B₂⁸⁺ at a bond length of 0.3: a two-sided bound from Temple's inequality, with a James–Coolidge function

Electrons 1 and 2 move around two fixed nuclei on the z axis: A, of charge 5, at z = −0.15, and B, of charge 5, at z = 0.15. Electron 1's distances from them are a₁ and b₁, electron 2's are a₂ and b₂, u is the distance between the electrons, and ∇ acts on the coordinates of both. E is the ground-state energy. In atomic units, without the constant Coulomb energy between A and B,
  H = −∇²/2 + V, with V = −5/a₁ − 5/a₂ − 5/b₁ − 5/b₂ + 1/u.
The task is to bound E from both sides, without a basis set. Proved bounds are rounded outwards at each step, starting from unrounded values, and the window comes from the printed bounds.

Use the prolate spheroidal coordinates λ₁ = (a₁ + b₁)/0.3 and μ₁ = (a₁ − b₁)/0.3, let p₁ = λ₁² − μ₁², and likewise for electron 2, so that V = 1/u − 200λ₁/(3p₁) − 200λ₂/(3p₂). The ground state is unique and positive, so it is a function of λ₁, μ₁, λ₂, μ₂ and u that is symmetric in 1 and 2, and even when μ₁ and μ₂ both change sign. With Δ = ∇²,
  |∇λ₁|² = 400(λ₁² − 1)/(9p₁), |∇μ₁|² = 400(1 − μ₁²)/(9p₁), |∇u|² = 2, Δλ₁ = 800λ₁/(9p₁), Δμ₁ = −800μ₁/(9p₁), Δu = 4/u,
  ∇λ₁·∇u = (λ₁(p₁ − λ₂² − μ₂² + 400u²/9) + 2λ₂μ₁μ₂)/(2up₁),
  ∇μ₁·∇u = −(μ₁(−p₁ − λ₂² − μ₂² + 400u²/9) + 2λ₁λ₂μ₂)/(2up₁),
and likewise with 1 and 2 exchanged. The other products of gradients are 0.

Let E₁ be the next level among states of this form. On these states (H − E)(H − E₁) ≥ 0, as no level lies between. For a trial state with mean ⟨H⟩ < E₁ and variance σ² = ⟨H²⟩ − ⟨H⟩², that gives
  ⟨H⟩ − σ²/(E₁ − ⟨H⟩) ≤ E ≤ ⟨H⟩ (Temple's inequality).
E₁ may be replaced by a proved lower bound that is still above ⟨H⟩, but not by a variational estimate, which is too high. So first bound E₁ from below.

Leaving out the repulsion can only lower each level, and leaves sums of two orbital energies. The two orbitals have opposite angular momenta about the axis, and a larger angular momentum costs more. The lowest such state of this form is 1σg², and every other is at least as high as 1σg2σg, 1σu² or 1πu².

To bound the orbital energies from below, let T = (k² − ∇²)/2 for one electron, and let −U be its attraction to the nuclei. By the Birman–Schwinger principle, it has as many levels below −k²/2 as kT⁻¹U has eigenvalues above k. For one nucleus of charge Z, that operator's eigenvalues are Z/n, and its eigenfunctions are the Sturmians of shell n, which are hydrogen-like orbitals that all have the exponent k. Keep the shells n ≤ N on each nucleus, and raise its other eigenvalues to Z/(N + 1). The result is the constant 10/(N + 1) plus an operator of finite rank, whose eigenvalues come from the Sturmians' overlaps, such as (1 + kR) exp(−kR) for two 1s Sturmians a distance R apart. Solving for k, separately for each parity in x, y and z, gives these lower bounds:
  orbital | N = 1 | N = 2 | N = 3
  1σg | −33.90 | −31.90 | −31.51
  2σg | −12.51 | −10.35 | −9.96
  1σu | −20.73 | −16.88 | −16.09
  1πu | −12.51 | −11.46 | −11.34
Those for N = 3 were verified in interval arithmetic. They give −41.47 for 1σg2σg, −32.18 for 1σu² and −22.68 for 1πu², which proves E₁ ≥ −41.47.

Now take ψ = P exp(−S), with P a polynomial and S = α(λ₁ + λ₂). Then
  Hψ = (WP + ∇S·∇P − ΔP/2) exp(−S), with W = V + ΔS/2 − |∇S|²/2.
If every term of P has a factor 1 + u/2 or u², the pole 1/u cancels. The variance is the mean square of Hψ/ψ − ⟨H⟩, the deviation of the local energy. The tables of regions show where that is large, but do not steer the search. Each round screens the unused terms in a fixed list of 42, with rough integrals and exponents. It shortlists the three that look best and, at random, up to three that look poorer, optimizes these more accurately, and keeps whichever gives the least σ². From round 4 on, it also keeps the runner-up, not counting near-ties, if that cuts σ² by a further 12% or so. For each state that is kept, P is optimized again after S is rounded. These rounds are only computed, and the last state is then treated rigorously.

Start with S = 1.1(λ₁ + λ₂) and P = 1 + u/2.
Then ⟨H⟩ ≈ −58.1 and σ² ≈ 100. Temple's correction is about 100/17 ≈ 5.9.

Round 1. Of five regions, which may overlap, these have the largest shares of the variance:
  region | probability | share of σ² | mean deviation there
  u < 0.2 | 16% | 28% | 1
  an electron within 0.05 of a nucleus | 4% | 58% | −28
  μ₁μ₂ < −0.4 | 10% | 24% | −9
With the parameters that minimize σ² for each shortlisted term:
  term | its coefficient | ⟨H⟩ | σ²
  (1 + u/2)(λ₁² + λ₂²) | 0.044 | −58.06 | 97.7
  (1 + u/2)(λ₁μ₂² + λ₂μ₁²) | 0.12 | −58.65 | 17.8
  (1 + u/2)(λ₁μ₁μ₂³ + λ₂μ₁³μ₂) | no gain (meaning under about 1%)
  u⁴ | 0.72 | −58.03 | 98.7
  (1 + u/2)(μ₁² + μ₂²) | 0.28 | −58.73 | 2.79
  (1 + u/2)(λ₁μ₁² + λ₂μ₂²) | 0.25 | −58.55 | 18.6
Keep (1 + u/2)(μ₁² + μ₂²). Rounded, S = 1.09(λ₁ + λ₂) and P = (1 + u/2)(1 + 0.28(μ₁² + μ₂²)).
Then ⟨H⟩ ≈ −58.74 and σ² ≈ 2.8. Temple's correction is about 2.8/17 ≈ 0.16.

Round 2. Of five regions, which may overlap, these have the largest shares of the variance:
  region | probability | share of σ² | mean deviation there
  u < 0.2 | 15% | 37% | −1.3
  an electron over 0.3 from both nuclei | 36% | 33% | 0.5
  μ₁μ₂ > 0.4 | 10% | 23% | −0.9
With the parameters that minimize σ² for each shortlisted term:
  term | its coefficient | ⟨H⟩ | σ²
  u² | −0.38 | −58.76 | 1.69
  μ₁μ₂(1 + u/2) | no gain
  μ₁μ₂u³ | no gain
  (1 + u/2)(μ₁⁴μ₂² + μ₁²μ₂⁴) | 0.032 | −58.74 | 2.02
  u²(λ₁ + λ₂) | −0.055 | −58.75 | 2.03
  (1 + u/2)(λ₁μ₁μ₂ + λ₂μ₁μ₂) | no gain
Keep u². Rounded, S = 1.07(λ₁ + λ₂) and P = (1 + u/2)(1 + 0.28(μ₁² + μ₂²)) − 0.4u².
Then ⟨H⟩ ≈ −58.76 and σ² ≈ 1.7. Temple's correction is about 1.7/17 ≈ 0.10.

Round 3. Of five regions, which may overlap, these have the largest shares of the variance:
  region | probability | share of σ² | mean deviation there
  u < 0.2 | 16% | 32% | −0.4
  an electron within 0.05 of a nucleus | 5% | 37% | 0.2
  μ₁μ₂ > 0.4 | 11% | 29% | within ±0.05
With the parameters that minimize σ² for each shortlisted term:
  term | its coefficient | ⟨H⟩ | σ²
  μ₁²μ₂²(1 + u/2) | 0.067 | −58.759 | 1.02
  (1 + u/2)(λ₁μ₁²μ₂² + λ₂μ₁²μ₂²) | 0.018 | −58.758 | 1.20
  u²(λ₁ + λ₂) | no gain
  (1 + u/2)(λ₁² + λ₂²) | no gain
  (1 + u/2)(μ₁⁴μ₂² + μ₁²μ₂⁴) | 0.032 | −58.759 | 0.889
  u²(λ₁μ₁μ₂ + λ₂μ₁μ₂) | −0.025 | −58.757 | 1.61
Keep (1 + u/2)(μ₁⁴μ₂² + μ₁²μ₂⁴). Rounded, S = 1.07(λ₁ + λ₂) and P = (1 + u/2)(1 + 0.26(μ₁² + μ₂²) + 0.03(μ₁⁴μ₂² + μ₁²μ₂⁴)) − 0.4u².
Then ⟨H⟩ ≈ −58.760 and σ² ≈ 0.92. Temple's correction is about 0.92/17 ≈ 0.054.

Round 4. Of five regions, which may overlap, these have the largest shares of the variance:
  region | probability | share of σ² | mean deviation there
  u < 0.2 | 16% | 26% | −0.2
  an electron within 0.05 of a nucleus | 5% | 22% | 0.1
  an electron over 0.3 from both nuclei | 35% | 34% | 0.2
With the parameters that minimize σ² for each shortlisted term:
  term | its coefficient | ⟨H⟩ | σ²
  u²(λ₁μ₂² + λ₂μ₁²) | −0.022 | −58.759 | 0.784
  (1 + u/2)(λ₁²μ₂² + λ₂²μ₁²) | −0.0018 | −58.760 | 0.805
  (1 + u/2)(λ₁²μ₁² + λ₂²μ₂²) | −0.0033 | −58.760 | 0.851
  u²(μ₁² + μ₂²) | −0.093 | −58.759 | 0.761
  (1 + u/2)(λ₁μ₁⁴ + λ₂μ₂⁴) | 0.0050 | −58.759 | 0.856
Keep u²(μ₁² + μ₂²). Rounded, S = 1.065(λ₁ + λ₂) and P = (1 + u/2)(1 + 0.27(μ₁² + μ₂²) + 0.034(μ₁⁴μ₂² + μ₁²μ₂⁴)) − 0.4u² − 0.09u²(μ₁² + μ₂²).
Then ⟨H⟩ ≈ −58.759 and σ² ≈ 0.78. Temple's correction is about 0.78/17 ≈ 0.046.

Round 5. Of five regions, which may overlap, these have the largest shares of the variance:
  region | probability | share of σ² | mean deviation there
  u < 0.2 | 16% | 23% | −0.2
  an electron within 0.05 of a nucleus | 5% | 18% | 0.2
  an electron over 0.3 from both nuclei | 35% | 36% | 0.3
With the parameters that minimize σ² for each shortlisted term:
  term | its coefficient | ⟨H⟩ | σ²
  μ₁²μ₂²u² | no gain
  (1 + u/2)(λ₁μ₁μ₂ + λ₂μ₁μ₂) | −0.010 | −58.762 | 0.635
  μ₁μ₂u² | −0.16 | −58.762 | 0.671
One more, within 2% of the best, is left out of the table.
Keep (1 + u/2)(λ₁μ₁μ₂ + λ₂μ₁μ₂). Rounded, S = 1.06(λ₁ + λ₂) and P = (1 + u/2)(1 + 0.28(μ₁² + μ₂²) + 0.034(μ₁⁴μ₂² + μ₁²μ₂⁴) − 0.01(λ₁μ₁μ₂ + λ₂μ₁μ₂)) − 0.42u² − 0.12u²(μ₁² + μ₂²).
Then ⟨H⟩ ≈ −58.761 and σ² ≈ 0.66. Temple's correction is about 0.66/17 ≈ 0.039.

Round 6. With the parameters that minimize σ² for each shortlisted term:
  term | its coefficient | ⟨H⟩ | σ²
  (1 + u/2)(λ₁²μ₂² + λ₂²μ₁²) | no gain
  (1 + u/2)(λ₁² + λ₂²) | −0.0039 | −58.764 | 0.562
Two more, within 2% of the best, are left out of the table.
Keep (1 + u/2)(λ₁² + λ₂²). Rounded, S = 1.05(λ₁ + λ₂) and P = (1 + u/2)(1 + 0.27(μ₁² + μ₂²) + 0.035(μ₁⁴μ₂² + μ₁²μ₂⁴) − 0.009(λ₁μ₁μ₂ + λ₂μ₁μ₂) − 0.005(λ₁² + λ₂²)) − 0.3u² − 0.15u²(μ₁² + μ₂²).
Then ⟨H⟩ ≈ −58.763 and σ² ≈ 0.58. Temple's correction is about 0.58/17 ≈ 0.034.

Round 7. Of five regions, which may overlap, these have the largest shares of the variance:
  region | probability | share of σ² | mean deviation there
  u < 0.2 | 15% | 34% | −0.6
  an electron within 0.05 of a nucleus | 5% | 21% | −0.1
  an electron over 0.3 from both nuclei | 34% | 36% | 0.2
With the parameters that minimize σ² for each shortlisted term:
  term | its coefficient | ⟨H⟩ | σ²
  (1 + u/2)(λ₁μ₁² + λ₂μ₂²) | no gain
  u²(λ₁ + λ₂) | 0.047 | −58.765 | 0.446
  μ₁μ₂u³ | no gain
  u³(λ₁ + λ₂) | 0.028 | −58.765 | 0.445
  (1 + u/2)(λ₁μ₁μ₂³ + λ₂μ₁³μ₂) | no gain
  u³ | 0.31 | −58.765 | 0.415
Keep u³. Rounded, S = 1.05(λ₁ + λ₂) and P = (1 + u/2)(1 + 0.27(μ₁² + μ₂²) + 0.034(μ₁⁴μ₂² + μ₁²μ₂⁴) − 0.009(λ₁μ₁μ₂ + λ₂μ₁μ₂) − 0.005(λ₁² + λ₂²)) − 0.5u² − 0.16u²(μ₁² + μ₂²) + 0.29u³.
Then ⟨H⟩ ≈ −58.765 and σ² ≈ 0.43. Temple's correction is about 0.43/17 ≈ 0.025.

Round 8. With the parameters that minimize σ² for each shortlisted term:
  term | its coefficient | ⟨H⟩ | σ²
  (1 + u/2)(λ₁μ₁⁴ + λ₂μ₂⁴) | 0.0068 | −58.765 | 0.347
  (1 + u/2)(λ₁μ₂⁴ + λ₂μ₁⁴) | 0.0030 | −58.766 | 0.372
  u³(λ₁ + λ₂) | no gain
  (1 + u/2)(μ₁⁴ + μ₂⁴) | 0.010 | −58.765 | 0.323
  λ₁λ₂μ₁μ₂(1 + u/2) | no gain
Keep (1 + u/2)(μ₁⁴ + μ₂⁴). Rounded, S = 1.043(λ₁ + λ₂) and P = (1 + u/2)(1 + 0.26(μ₁² + μ₂²) + 0.03(μ₁⁴μ₂² + μ₁²μ₂⁴) − 0.01(λ₁μ₁μ₂ + λ₂μ₁μ₂) − 0.007(λ₁² + λ₂²) + 0.01(μ₁⁴ + μ₂⁴)) − 0.53u² − 0.18u²(μ₁² + μ₂²) + 0.33u³.
Then ⟨H⟩ ≈ −58.765 and σ² ≈ 0.33. Temple's correction is about 0.33/17 ≈ 0.019.

Round 9. Of five regions, which may overlap, these have the largest shares of the variance:
  region | probability | share of σ² | mean deviation there
  u < 0.2 | 16% | 23% | within ±0.05
  an electron over 0.3 from both nuclei | 34% | 43% | within ±0.05
  μ₁μ₂ > 0.4 | 11% | 20% | within ±0.05
With the parameters that minimize σ² for each shortlisted term:
  term | its coefficient | ⟨H⟩ | σ²
  (1 + u/2)(λ₁³ + λ₂³) | 0.00094 | −58.766 | 0.300
  u²(λ₁μ₂² + λ₂μ₁²) | no gain
  μ₁²μ₂²(1 + u/2) | 0.049 | −58.766 | 0.258
  (1 + u/2)(λ₁²μ₁μ₂ + λ₂²μ₁μ₂) | 0.0032 | −58.766 | 0.298
Keep μ₁²μ₂²(1 + u/2). Rounded, S = 1.043(λ₁ + λ₂) and P = (1 + u/2)(1 + 0.25(μ₁² + μ₂²) + 0.009(μ₁⁴μ₂² + μ₁²μ₂⁴) − 0.01(λ₁μ₁μ₂ + λ₂μ₁μ₂) − 0.007(λ₁² + λ₂²) + 0.016(μ₁⁴ + μ₂⁴) + 0.05μ₁²μ₂²) − 0.5u² − 0.18u²(μ₁² + μ₂²) + 0.3u³.
Then ⟨H⟩ ≈ −58.766 and σ² ≈ 0.26. Temple's correction is about 0.26/17 ≈ 0.015.

Round 10. With the parameters that minimize σ² for each shortlisted term:
  term | its coefficient | ⟨H⟩ | σ²
  (1 + u/2)(λ₁³ + λ₂³) | 0.00096 | −58.766 | 0.233
  (1 + u/2)(λ₁λ₂μ₁² + λ₁λ₂μ₂²) | −0.0012 | −58.766 | 0.255
Two more, within 2% of the best, are left out of the table.
Keep (1 + u/2)(λ₁³ + λ₂³). Rounded, S = 1.04(λ₁ + λ₂) and P = (1 + u/2)(1 + 0.247(μ₁² + μ₂²) + 0.009(μ₁⁴μ₂² + μ₁²μ₂⁴) − 0.0095(λ₁μ₁μ₂ + λ₂μ₁μ₂) − 0.0099(λ₁² + λ₂²) + 0.016(μ₁⁴ + μ₂⁴) + 0.05μ₁²μ₂² + 0.0007(λ₁³ + λ₂³)) − 0.5u² − 0.18u²(μ₁² + μ₂²) + 0.3u³.
Then ⟨H⟩ ≈ −58.766 and σ² ≈ 0.24. Temple's correction is about 0.24/17 ≈ 0.014.

Round 11. Of five regions, which may overlap, these have the largest shares of the variance:
  region | probability | share of σ² | mean deviation there
  u < 0.2 | 16% | 29% | within ±0.05
  an electron over 0.3 from both nuclei | 34% | 43% | within ±0.05
  μ₁μ₂ > 0.4 | 11% | 24% | 0.2
With the parameters that minimize σ² for each shortlisted term:
  term | its coefficient | ⟨H⟩ | σ²
  u²(λ₁μ₁μ₂ + λ₂μ₁μ₂) | 0.018 | −58.767 | 0.211
  (1 + u/2)(λ₁ + λ₂) | 0.061 | −58.767 | 0.167
  (1 + u/2)(λ₁²μ₁μ₂ + λ₂²μ₁μ₂) | 0.0027 | −58.766 | 0.214
  μ₁μ₂(1 + u/2) | −0.015 | −58.766 | 0.225
  (1 + u/2)(λ₁μ₂⁴ + λ₂μ₁⁴) | −0.0029 | −58.766 | 0.221
Keep (1 + u/2)(λ₁ + λ₂). Rounded, S = 1.06(λ₁ + λ₂) and P = (1 + u/2)(1 + 0.273(μ₁² + μ₂²) + 0.009(μ₁⁴μ₂² + μ₁²μ₂⁴) − 0.01(λ₁μ₁μ₂ + λ₂μ₁μ₂) − 0.024(λ₁² + λ₂²) + 0.017(μ₁⁴ + μ₂⁴) + 0.05μ₁²μ₂² + 0.0022(λ₁³ + λ₂³) + 0.054(λ₁ + λ₂)) − 0.55u² − 0.16u²(μ₁² + μ₂²) + 0.3u³.
Then ⟨H⟩ ≈ −58.767 and σ² ≈ 0.17. Temple's correction is about 0.17/17 ≈ 0.010.
One more round still finds a gain, but only 11 rounds were planned, so stop here.

For the last state kept, Neumann's expansion of 1/u reduces the integrals to one dimension, where they were enclosed in interval arithmetic. One term of (Hψ)² has a factor 1/u², which that expansion can't treat. It is the square of a vector's component along the line between the electrons, and where they are close it was bounded by the whole vector's square, which adds a little to the variance. The result is ⟨H⟩ ≈ −58.76662 and σ² ≤ 0.174. Temple's correction is at most 0.174/17.2 ≤ 0.0102, which proves −58.7769 ≤ E ≤ −58.7666, a window of 0.010.